Is there a gap in a qubit chain with the moves 0010 ↔ 1011 and 0111 ↔ 1101?

Each site of an infinite chain has the states |0⟩, |1⟩, and H = Σhᵢ, where hᵢ acts on 4 consecutive sites as P₁ + P₂ + 2P₃, with orthogonal projectors on
P₁: |0010⟩ − 3|1011⟩
P₂: |0111⟩ − 3|1101⟩
P₃: |0100⟩
Bound Δ, the infimum of the positive spectrum over all finite defects and domain walls between zero-energy states.

All bounds are rounded outwards (lower ones down, upper ones up).

Up to period 3, the repeating patterns on which no term acts are 0, 1 and 01.

Upper bounds. H maps a finite defect in such patterns only to other shapes and positions of it, and any positive level among these is at least Δ. A search of hundreds of defects for low levels gave these examples:
- …1010 000… cannot move. On it H = 2.
- …0101 1 000… and …1010 001 000… form a closed class, which stays in place. On it 10H = [[9,−3], [−3,41]]. Here the lowest level is (25 − √265)/10 ≤ 0.8722.
- …000 111 000… and …000 1101 000… form a closed class, which stays in place. On it 10H = [[1,−3], [−3,29]]. Here the lowest level is (15 − √205)/10 ≤ 0.06822.
- …111 001 000… reaches more than 1000 shapes. Keeping 3, 10, 40, 200, 1000 of them, always adding the narrowest neighbour (widths up to 5, 8, 9, 11, 14), and minimizing ⟨H²⟩/⟨H⟩, which ignores zero modes, gives Δ ≤ 1.49, 0.655, 0.0492, 0.0480, 0.0480.

On 5 sites, h₁+h₂ splits the strings on which it acts into connected classes:
00010 01011 (and 2 more with this spectrum): [[1,−3], [−3,9]]/10, eigenvalues 0, 1
00100 10110: [[21,−3], [−3,9]]/10, characteristic polynomial 5x² − 15x + 9, eigenvalues (15 − 3√5)/10, (15 + 3√5)/10
00101 10111 11101: [[1,−3,0], [−3,10,−3], [0,−3,9]]/10, eigenvalues 0, 7/10, 13/10
01000 (and 2 more with this spectrum): 2
01111 10010 11011: [[1,0,−3], [0,1,−3], [−3,−3,18]]/10, eigenvalues 0, 1/10, 19/10

On 7 sites, h₁+h₂+h₃+h₄ has these lowest classes:
0000010 0001011 0101111 0110010 0111011 1100010 1101011: [[1,−3,0,0,0,0,0], [−3,10,−3,0,0,0,0], [0,−3,10,0,−3,0,0], [0,0,0,1,−3,0,0], [0,0,−3,−3,19,0,−3], [0,0,0,0,0,1,−3], [0,0,0,0,−3,−3,18]]/10, eigenvalues 0, 0.0388, 0.0561, 0.718, 1.28, …
0000101 0010111 0011101 0110101 1011111 1100101 1110111 1111101: [[1,−3,0,0,0,0,0,0], [−3,11,−3,0,−3,0,0,0], [0,−3,10,−3,0,0,0,0], [0,0,−3,9,0,0,0,0], [0,−3,0,0,10,0,−3,0], [0,0,0,0,0,1,−3,0], [0,0,0,0,−3,−3,19,−3], [0,0,0,0,0,0,−3,9]]/10, eigenvalues 0, 0.0460, 0.557, 0.749, 0.860, …
0001111 0010010 0011011 1001110 1011010: [[1,0,−3,0,0], [0,22,−3,0,−3], [−3,−3,18,0,0], [0,0,0,1,−3], [0,−3,0,−3,18]]/10, characteristic polynomial (100x² − 190x + 9)(100x³ − 410x² + 409x − 18), eigenvalues 0.0461, (19 − 5√13)/20, 1.57, (19 + 5√13)/20, …
0111111 1000010 1001011 1101111 1110010 1111011: [[1,0,0,−3,0,0], [0,1,−3,0,0,0], [0,−3,10,−3,0,0], [−3,0,−3,19,0,−3], [0,0,0,0,1,−3], [0,0,0,−3,−3,18]]/10, characteristic polynomial x(x − 1)(100x² − 170x + 7)(100x² − 230x + 13), eigenvalues 0, (17 − 3√29)/20, (23 − 3√53)/20, 1, (17 + 3√29)/20, …

Lower bounds. Let εₘ be the least nonzero level of m consecutive terms with open ends. Terms more than 3 apart commute, so their products are ≥ 0, and ‖h‖ ≤ 2. Squaring the block and adding its translates, as Knabe did, then gives Δ ≥ (mεₘ − 3² × 2)/(m − 3), which no length below makes positive. A semidefinite program also looks for a γ for which H² − γH splits into positive m-term pieces and positive distant products, so Δ ≥ γ.
m | largest matrix | εₘ ≥ | in the class of | unknowns in the program | γ | seconds
4 | 8 | 0.0388 | 0000010 | 61 | fails (≈ −1.0) | 0.09
5 | 16 | 0.000451 | 00011111 | 215 | fails (≈ −0.82) | 0.2
6 | 31 | 0.000003 | 000000010 | 786 | fails (≈ −0.32) | 0.7
7 | 78 | 0.000004 | 0000000010 | 2953 | fails (≈ −0.014) | 9
8 | 145 | 0.000005 | 00000000010 | – | not run | 0.2
9 | 283 | 0.000005 | 000000000010 | – | not run | 0.5

So Δ ≤ 0.0480, and none of these lower bounds is positive.